Anharmonic zero-point energy of bromodichloroamine

In dimensionless normal coordinates q ∈ ℝ⁶, without rotational and Coriolis terms, model bromodichloroamine (SMILES ClN(Cl)Br) by H = Σωᵢ(pᵢ² + qᵢ²)/2 + V₃ + V₄ + 0.05Σqᵢ⁶, with pᵢ = −i∂ᵢ. In cm⁻¹, ω₁ = 610 (N–Cl stretch), ω₂ = 605 (stretch), ω₃ = 496 (mixed), ω₄ = 320 (bend), ω₅ = 210 (bend) and ω₆ = 209 (bend), and

V₃ = −79q₁²q₂ + 36q₁²q₃ − 27(q₁²q₄ + q₂q₃q₅) + 29q₁q₂q₆ + 15q₁q₄q₆ − 8.7q₂³ + 38q₂²q₃ − 21q₂²q₄ + 37q₂q₃² − 14(q₃²q₄ + q₃²q₅) + 9.2q₃q₅² − 4.9q₄³ − 10q₄q₅² − 9.2q₅q₆²,
V₄ = 1.5q₁⁴ + 9.1q₁²q₂² − 12q₁²q₂q₃ − 0.92q₁²q₃² − 0.67q₁²q₄² − 1.1q₁²q₅² − 0.34q₁²q₆² − 0.19q₂⁴ + 2.3q₂²q₃² + 0.59q₂²q₄² − 0.88q₂²q₆² − 0.47q₃⁴ + 0.74q₃²q₄² + 1.4q₃²q₅² + 0.12q₄⁴ + 0.42q₄²q₅² + 0.24q₅²q₆² + 0.098q₆⁴.

These are the leading terms, rounded, of a fit to B3LYP/def2-TZVPP gradients, and the sextic wall is added by hand. Bound the lowest eigenvalue E. All claims are about this model, not about experiment.

Bounds, including any figure marked "at least", are rounded outwards (lower ones down, upper ones up), and the threshold for t is rounded up. Widths and percentages come from the printed numbers.

The wall is needed. Without it, the potential along q = t(0, 1, 0, 0, 0, 0) is 302.5t² − 8.7t³ − 0.19t⁴, negative beyond t = 23.2, so a wave packet moved out there has arbitrarily low energy.

The harmonic ground state has energy 1225, plus ¾(1.5 − 0.19 − 0.47 + 0.12 + 0.098) + ¼(9.1 − 0.92 − 0.67 − 1.1 − 0.34 + 2.3 + 0.59 − 0.88 + 0.74 + 1.4 + 0.42 + 0.24) = 3.5135 from V₄ and 0.5625 from the wall. So E ≤ 1229.076. At second order, V₃'s mean slopes lower this by 34.05²/1210 + 41.6²/992 + 43.35²/640 + 11.6²/420 = 5.959, and its three-quantum states by 2.047 (0.855 from q₁²q₂). The result, 1221.070, is no bound.

For polynomials Wᵢ(q), ‖(∂ᵢ + Wᵢ)ψ‖² ≥ 0 says that pᵢ² ≥ ∂ᵢWᵢ − Wᵢ². So E ≥ L if the potential plus Σωᵢ(∂ᵢWᵢ − Wᵢ²)/2 − L is a sum of squares. A semidefinite program finds W and Gram matrices of sizes 50 and 34, which are then made exact and checked. The slack is the distance from L to the best upper bound, 1221.076, relative to the 8.00 by which the harmonic state lies above that.

terms in Wᵢ | coefficients | L | slack | time
linear | 24 | 800.5 | 5260% | 1.4 s
linear, and qᵢ², qᵢ³ | 34 | 1043.6 | 2220% | 0.95 s
any quadratic (without qᵢ³) | 92 | 1194.4 | 333% | 1.1 s
cubic in qᵢ and one other mode | 132 | 1198.0 | 288% | 1.2 s
any cubic | 268 | 1220.46 | 7.7% | 3.9 s

Ritz's method gives E ≤ 1223.16 with up to 2 quanta (28 states), 1221.090 with up to 4 quanta (210 states), 1221.077 with up to 6 quanta (924 states) and 1221.076 with up to 10 quanta (8008 states).

The last certificate's largest terms are

W₁ ≈ 1.001q₁ − 0.094q₁q₂ + 0.052q₁q₃ − 0.025q₁q₄
W₂ ≈ 0.996q₂ + 0.049q₂q₃ − 0.043 − 0.035q₁²
W₃ ≈ 0.999q₃ + 0.067 + 0.05q₂q₃ − 0.024q₃q₅
W₄ ≈ q₄ − 0.082 − 0.036q₁² − 0.029q₂²
W₅ ≈ 0.996q₅ − 0.044 − 0.026q₄q₅ + 0.021q₃q₅
W₆ ≈ 1.001q₆ + 0.06q₁q₂ − 0.03q₅q₆ − 0.022q₁q₃

To first order, −79q₁²q₂ calls for 2·(−79)/1825 = −0.087 as the coefficient of q₁q₂ in W₁; the optimum has −0.094. The dual program is a relaxation: it minimizes the energy over moments of q that obey just these inequalities. The next table gives the fall in L when one Wᵢ alone is kept linear, and uncertified moments for linear W / cubic W / the best Ritz state.

mode | loss | ⟨q⟩ | ⟨q²⟩ | ⟨q⁴⟩
1 (610) | 34 | 0 | 0.879 / 0.508 / 0.508 | 22.55 / 0.68 / 0.78
2 (605) | 37 | 0.004 / 0.055 / 0.055 | 0.857 / 0.510 / 0.509 | 17.85 / 0.74 / 0.78
3 (496) | 27 | −0.064 / −0.085 / −0.085 | 0.943 / 0.511 / 0.510 | 35.49 / 0.80 / 0.78
4 (320) | 4.6 | 0.147 / 0.138 / 0.137 | 0.955 / 0.521 / 0.521 | 17.69 / 0.81 / 0.82
5 (210) | 0.19 | 0.090 / 0.057 / 0.057 | 0.879 / 0.508 / 0.507 | 19.65 / 0.78 / 0.77
6 (209) | 0.19 | 0 | 0.726 / 0.502 / 0.501 | 16.76 / 0.76 / 0.75

Of the first row's slack, the second row (one-mode terms) removes 58%, and the fourth (those and pairs of modes) 95%. For this model of bromodichloroamine, 1220.46 ≤ E ≤ 1221.076, a width of 0.050% of E. The harmonic value 1225 is too high by at least 3.9, and the second-order one is not excluded. With the wall raised from 0.05, the same methods give [1221.37, 1222.27] (width 0.90) at 0.15 and [1223.9, 1226.3] (width 2.4) at 0.5.

Gaps and ratios use the printed bounds unless stated. Intermediate decimals and uncertified values are each rounded from full precision. The final lower bound is the row 'any cubic', and needs its whole certificate, not just the terms printed.